Replacing the long-range repulsion in a C₁₂H₁₀ hydrocarbon with one square and one octagon by a short-range lower bound

The molecule is C₁₂H₁₀, with the SMILES C=C1C=CC=CC(=C)C2=C1C=C2. Its 12 carbons, numbered in that order, have one π orbital each, and the 13 bonds are 1–2–…–8, 9–10–11–12, 2–10, 7–9 and 9–12. The Hamiltonian is H = −Σ tᵢⱼhᵢⱼ + U Σ nᵢ↑nᵢ↓ + Σ Vᵢⱼ(nᵢ − 1)(nⱼ − 1), where hᵢⱼ = Σσ (c†ᵢσ cⱼσ + h.c.) hops along a bond. The hopping tᵢⱼ is 2.6 eV on 1–2, 3–4, 5–6 and 7–8, 2.2 eV on 2–3, 2–10, 4–5, 6–7 and 7–9, and 2.4 eV on the other bonds, with U = 8 eV. The geometry is idealized as flat, with bonds of 1.4 Å, regular rings and radial bonds from the rings. The last sum has each pair of atoms once. At r Å apart, Vᵢⱼ is the screened form U/(2√(1 + 0.6117r²)) rounded to 0.01 eV, which at the shortest distances gives 2.70 eV at 1.40 Å, 2.17 eV at 1.98 Å and 1.93 eV at 2.328 Å.

E₀ is the lowest energy of this finite Pariser–Parr–Pople model with 12 π electrons. How much of the repulsion can a short-range model keep, while staying below it as an operator?

Bounds are rounded outwards (lower ones down, upper ones up), and the uniform repulsion W is rounded down. Errors come from the printed numbers.

Up to one-body terms the repulsion is ½Σᵢⱼ Vᵢⱼnᵢnⱼ, with Vᵢᵢ = U. Its rows for inequivalent atoms are:
atom 1: 8.00, 2.70, 1.93, 1.30, 1.05, 0.98, 1.05, 0.84, 1.30, 1.93, 1.59, 1.18
atom 2: 2.70, 8.00, 2.70, 1.77, 1.42, 1.32, 1.42, 1.05, 1.77, 2.70, 1.77, 1.42
atom 3: 1.93, 2.70, 8.00, 2.70, 1.77, 1.42, 1.32, 0.98, 1.42, 1.77, 1.24, 1.10
atom 4: 1.30, 1.77, 2.70, 8.00, 2.70, 1.77, 1.42, 1.05, 1.32, 1.42, 1.03, 0.99
atom 9: 1.30, 1.77, 1.42, 1.32, 1.42, 1.77, 2.70, 1.93, 8.00, 2.70, 2.17, 2.70
atom 11: 1.59, 1.77, 1.24, 1.03, 0.99, 1.10, 1.42, 1.18, 2.17, 2.70, 8.00, 2.70

Put xᵢ = nᵢ − 1, so that Σxᵢ = 0; all eigenvalues below are on such neutral vectors. If V − W is positive semidefinite on them, dropping ½x·(V − W)x can only lower the energy. This is Onsager's argument, and it leaves the repulsion W and a one-body potential. The simpler model's ground state, tried in the full H, also gives an upper bound. A uniform on-site W can be as large as V's least eigenvalue, 4.544 eV, whose charge pattern is (0.09, −0.37, 0.23, −0.19, 0.19, −0.23, 0.37, −0.09, −0.46, 0.46, −0.23, 0.23). With W = 4.54 eV, the dropped term's mean in H's numerical ground state is spread over V's eigenvectors as follows.

eigenvalue v | ⟨x²⟩ along it | ½(v − 4.54)⟨x²⟩
4.544 | 0.5002 | 0.001
4.753 | 0.4915 | 0.052
4.756 | 0.5129 | 0.055
5.130 | 0.4126 | 0.122
5.340 | 0.4280 | 0.171
5.536 | 0.3101 | 0.154
6.031 | 0.3357 | 0.250
6.265 | 0.1818 | 0.157
7.091 | 0.1597 | 0.204
9.989 | 0.0788 | 0.215
10.099 | 0.0593 | 0.165

A small semidefinite program then chooses, for each of three ranges, a W that is positive semidefinite on neutral vectors and makes that mean nearly least, and V − W ⪰ 0 is checked exactly after rounding. The table has one entry of each symmetry class where some W isn't 0.

atom or pair | V | W on-site | W up to one bond | W up to two bonds
1 | 8.00 | 5.98 | 5.78 | 5.85
2 | 8.00 | 3.99 | 5.33 | 5.45
3 | 8.00 | 5.02 | 5.31 | 6.23
4 | 8.00 | 4.51 | 5.87 | 6.53
9 | 8.00 | 4.51 | 5.19 | 6.10
11 | 8.00 | 4.67 | 5.65 | 6.44
1–2 | 2.70 | 0 | 0.41 | 0.46
2–3 | 2.70 | 0 | 0.33 | 0.81
2–10 | 2.70 | 0 | 0.36 | 0.67
3–4 | 2.70 | 0 | 0.52 | 1.16
4–5 | 2.70 | 0 | 0.77 | 1.34
9–10 | 2.70 | 0 | 0.21 | 1.00
9–12 | 2.70 | 0 | 0.31 | 1.05
11–12 | 2.70 | 0 | 0.53 | 1.34
1–3 | 1.93 | 0 | 0 | 0.36
1–10 | 1.93 | 0 | 0 | 0.15
2–4 | 1.77 | 0 | 0 | 0.10
2–9 | 1.77 | 0 | 0 | 0.18
2–11 | 1.77 | 0 | 0 | −0.02
3–5 | 1.77 | 0 | 0 | 0.39
3–10 | 1.77 | 0 | 0 | 0.12
9–11 | 2.17 | 0 | 0 | 0.66

Each interacting model's energy is certified by Barta's inequality in Lieb's cone of spin-reflection-positive states, in about 9.3 s. The best determinant found, which breaks spin symmetry with |n↑ − n↓| up to 0.64, gives −20.925 eV, which is 2.022 eV above the last row's upper bound. Errors are measured from that bound, as shares of this correlation energy.

W | largest eigenvalue of V − W | dropped term's mean in H's state | Σ⟨nᵢ↑nᵢ↓⟩ in the simpler model | E₀ ≥ | E₀ ≤ | lower bound's error
none (Hartree) | 10.10 | 9.425 | degenerate | −35.358 | – | 614%
uniform on-site | 5.56 | 1.546 | 1.92 | −24.621 | −22.803 | 83%
on-site | 5.46 | 1.202 | 1.87 | −24.252 | −22.828 | 65%
up to one bond | 3.89 | 0.517 | 1.80 | −23.491 | −22.917 | 27%
up to two bonds | 3.05 | 0.280 | 1.77 | −23.237 | −22.937 | 14%
all of V | 0.00 | 0.000 | 1.74 | −22.948 | −22.947 | –

Cutting V off in the fluctuations x, while keeping the one-body potential, isn't safe. Taking U alone or U and the bonds' Vᵢⱼ as W leaves least eigenvalues of −3.46 and −3.68 eV in V − W, and gives energies of about −19.013 and −22.758 eV, both above E₀.